Certified correlations of a spin-½ Heisenberg strip with two sites and two triangles per cell

Each cell n ∈ ℤ has spins aₙ and bₙ of length ½ (ħ = 1), and

H = Σₙ [aₙ·bₙ + bₙ·aₙ₊₁ + aₙ·aₙ₊₁ − 0.5 aₙ·aₙ₊₂].

Bound the mean of O = aₙ·bₙ₊₁, averaged over n, in every ground state, and then other correlations.

Bounds are rounded outwards (lower ones down, upper ones up). Widths come from the printed bounds.

The spectrum of O runs from −0.75 to 0.25. A matrix-product state of bond dimension χ = 48 has energy at most U = −0.7792 per cell. A ground state of H is a trial state for H + tΣₙO, so if that operator's energy is at least L(t), then t⟨O⟩ ≥ L(t) − U.

For t = 0.5, that operator is the sum of the translates of

K = 0.26 a₁·b₁ + 0.58 a₂·b₂ + 0.16 a₃·b₃ + 0.58 b₁·a₂ + 0.42 b₂·a₃ + 0.38 a₁·a₂ + 0.62 a₂·a₃ − 0.5 a₁·a₃ + 0.08 a₁·b₂ + 0.42 a₂·b₃.

The sectors of K begin at −0.970 for total spin 0, −0.971 for 1, −0.808 for 2 and 0.75 for 3. So ⟨O⟩ ≥ (−0.971 + 0.7792)/0.5 ≥ −0.384.

For t = −0.5, take

K = 0.45 a₁·b₁ + 0.55 a₂·b₂ + 0.4 b₁·a₂ + 0.6 b₂·a₃ + 0.5 a₁·a₂ + 0.5 a₂·a₃ − 0.5 a₁·a₃ − 0.5 a₁·b₂.

The sectors of K begin at −0.884 for total spin ½, −0.724 for 3/2 and 0.5 for 5/2. So ⟨O⟩ ≤ (−0.884 + 0.7792)/(−0.5) ≤ 0.210.

Averaged over translations, any state's density matrix on the consecutive sites a₁, b₁, a₂, b₂, a₃, b₃, a₄, b₄, a₅, b₅ (written a₁…b₅) has equal marginals on its first and last eight spins. Minimizing the energy over all such matrices, at round values of t picked with hindsight from the optimization below, gives:

t | L(t) | ⟨O⟩
−0.2 | −0.7870 | ≤ 0.039
−0.1 | −0.7823 | ≤ 0.031
−0.05 | −0.7850 | ≤ 0.116
0.1 | −0.8053 | ≥ −0.261
0.2 | −0.8228 | ≥ −0.218
0.5 | −0.891 | ≥ −0.224

With t optimized for each side, and shown rounded, the interval closes as follows. Each row rests on separate certificates, which are not printed. Widths are fractions of the operator's spectral range.

best cluster tried of each length, by L(0) | L(0) | best t (lower, upper) | ⟨O⟩ | width | time
a₁…a₃ | −0.87501 | 1.59, −0.52 | −0.519 to 0.210 | 73% | 0.04 s
a₁…b₃ | −0.836 | 0.518, −0.52 | −0.360 to 0.210 | 57% | 0.05 s
b₁…b₄ | −0.809 | 0.3848, −0.2024 | −0.298 to 0.120 | 42% | 0.07 s
a₁…b₄ | −0.809 | 0.3848, −0.242 | −0.298 to 0.112 | 41% | 0.1 s
b₁…b₅ | −0.793 | 0.287, −0.1368 | −0.216 to 0.028 | 24% | 0.2 s
a₁…b₅ | −0.791 | 0.2957, −0.134 | −0.212 to 0.023 | 24% | 0.8 s

Without any U, a₁…b₅ allows −0.75 to 0.25; with U = −0.49999 (χ = 1), −0.548 to 0.25; with U = −0.74999 (χ = 2), −0.281 to 0.164; with U = −0.764 (χ = 4), −0.253 to 0.115; with U = −0.7769 (χ = 8), −0.220 to 0.039.

The same method bounds other means. The last two columns, from the density matrix that gives L(0) and from the trial state, are uncertified.

operator | spectral range | proved on a₁…b₅ | width | at L(0) | trial state
aₙ·bₙ | 1 | −0.718 to −0.017 | 70% | −0.433 | −0.185
bₙ·aₙ₊₁ | 1 | −0.718 to −0.017 | 70% | −0.433 | −0.616
aₙ·aₙ₊₁ | 1 | −0.136 to 0.198 | 33% | 0.134 | 0.073
aₙ·aₙ₊₂ | 1 | 0.060 to 0.187 | 13% | 0.118 | 0.102
bₙ·bₙ₊₁ | 1 | −0.026 to 0.205 | 23% | 0.134 | 0.087
aₙ·bₙ₊₁ | 1 | −0.212 to 0.023 | 24% | −0.128 | −0.106
bₙ·aₙ₊₂ | 1 | −0.212 to 0.023 | 24% | −0.128 | −0.065
bₙ·bₙ₊₂ | 1 | 0.020 to 0.175 | 16% | 0.118 | 0.090
aₙ·bₙ₊₂ | 1 | −0.229 to 0.047 | 28% | −0.134 | −0.029

The signs of ⟨aₙ·aₙ₊₁⟩, ⟨bₙ·bₙ₊₁⟩, ⟨aₙ·bₙ₊₁⟩, ⟨bₙ·aₙ₊₂⟩ and ⟨aₙ·bₙ₊₂⟩ stay open.